A two-dimensional donor in a disc with a magnetic field: Temple and Lehmann bounds

In effective atomic units, H = ½(−i∇ + A)² − 2/r acts in the 2D continuum region r < 0.5, with ψ = 0 at r = 0.5. The vector potential A_φ = 4r describes a uniform field B = 8. States go as e^(imφ). Enclose E, the lowest level with m = −1. Levels are counted within that sector.

Bounds, including intermediate ones, are rounded outwards (lower ones down, upper ones up). Gaps and percentages come from the printed numbers.

If E < ρ ≤ E₂, the second level, then (H − E)(H − ρ) ≥ 0. That gives Temple's E ≥ ⟨H⟩ − variance/(ρ − ⟨H⟩) whenever ⟨H⟩ < ρ. Here ½(m/r + A_φ)² = 0.5/r² − 4 + 8r². The terms −4 + 8r² are at least −4. Removing the wall at r = 0.5 lowers every level, to the Coulomb level n = 1 + 3/2 = 5/2, so E₂ ≥ −2²/(2·2.5²) − 4 = −4.320. A share 0.095 of the kinetic energy holds −2/r above its level n = 3/2, −(8/9)/0.095. The other 0.905 sees the empty cavity, whose second level exceeds 98.43, so E₂ ≥ 0.905·98.43 − (8/9)/0.095 − 4 ≥ 75.72. The tangent 2/r ≤ (7/32)/r² + 32/7 turns the empty cavity's Bessel order 1 into 3/4. That function's second positive zero exceeds 6.652, so E₂ ≥ 6.652²/0.5 − 32/7 − 4 ≥ 79.92. Rounding down, take ρ = 79.

Put r = ½x and write the radial function as r f(x). On 0 < x < 1,
  Hf = [−2x f″ − 6f′ − (4 + 4x − 2x³)f]/x.
The measure is x³ dx, and f needs f(1) = 0. The first three basis functions are
  f₁ = 1 − x,  Hf₁ = 2/x + 4x + 2x² − 2x³
  f₂ = x − x²,  Hf₂ = −6/x + 12 + 4x² + 2x³ − 2x⁴
  f₃ = x² − x³,  Hf₃ = −16 + 26x + 4x³ + 2x⁴ − 2x⁵
i, j | ⟨fᵢ, fⱼ⟩ | ⟨fᵢ, Hfⱼ⟩ | ⟨Hfᵢ, Hfⱼ⟩
1, 1 | 1/60 | 131/420 | 1163/126
1, 2 | 1/105 | 64/315 | 2306/231
2, 2 | 1/168 | 223/1260 | 51523/3465
1, 3 | 1/168 | 181/1260 | 7361/693
2, 3 | 1/252 | 1007/6930 | 16662/1001
3, 3 | 1/360 | 259/1980 | 42841/2145

Alone, f₁ has ⟨H⟩ = 131/7 ≈ 18.71 and variance 203.6. Subtracting 203.6/60.29 ≈ 3.38 gives E ≥ 15.33.
The 2×2 secular equation 27ε² − 2973ε + 44206 = 0 has roots 17.722 and 92.390 (rounded up), so E ≤ 17.722. Lehmann's vector, which maximizes the Temple bound, is near
  f = 5f₁ − 3f₂ = 5 − 8x + 3x²,
  Hf = 28/x − 36 + 20x − 2x² − 16x³ + 6x⁴,
with ⟨H⟩ = 2768/155 ≈ 17.8581 and variance 33.89. Subtracting 33.89/61.14 ≈ 0.5543 gives E ≥ 17.303.
The 3×3 secular equation ε³ − 330.182ε² + 25256.1ε − 347780 ≈ 0 has roots 17.607, 87.928 and 224.65 (rounded up), so E ≤ 17.607. Lehmann's vector is near
  f = 11f₁ + 3f₂ − 7f₃ = 11 − 8x − 10x² + 7x³,
  Hf = 4/x + 148 − 138x + 34x² − 44x³ − 20x⁴ + 14x⁵,
with ⟨H⟩ = 428651/24277 ≈ 17.65667 and variance 4.128. Subtracting 4.128/61.34 ≈ 0.06730 gives E ≥ 17.5893.

More polynomials close the gap, which is given relative to Δ = E₂ − E ≈ 66.9:
functions | Ritz upper | Temple with Ritz's vector | Lehmann lower | gap/Δ | seconds
1 | 18.8 | 15.3 | 15.3 | 0.052 | 0.001
2 | 17.73 | 17.21 | 17.31 | 0.0063 | 0.002
3 | 17.607 | 17.549 | 17.590 | 2.5e-4 | 0.003
4 | 17.60196 | 17.60058 | 17.60122 | 1.1e-5 | 0.004
6 | 17.60186879 | 17.60186816 | 17.60186844 | 5.2e-9 | 0.009

The lower bound that each floor gives, with three functions (the last is min Hψ/ψ for a polynomial with one node):
floor | ρ | Lehmann
free atom | −4.32 | no bound
shared kinetic energy | 75.72 | 17.5873
inverse-square tangent | 79.92 | 17.5918
local energy | 84.4 | 17.5971
At ρ = 79, raising the lower bound from 17.590 to 17.60186844 closes 70% of the 3-function gap.

Local-energy bounds on the lowest level at five values of m:
m | lower | upper
1 | 25.601 | 25.602
0 | −5.103 | −5.102
−1 | 17.601 | 17.602
−2 | 38.610 | 38.611
−3 | 64.041 | 64.042
So E lies above the lowest level of m = 0, and below every level of m = 1, −2 and −3.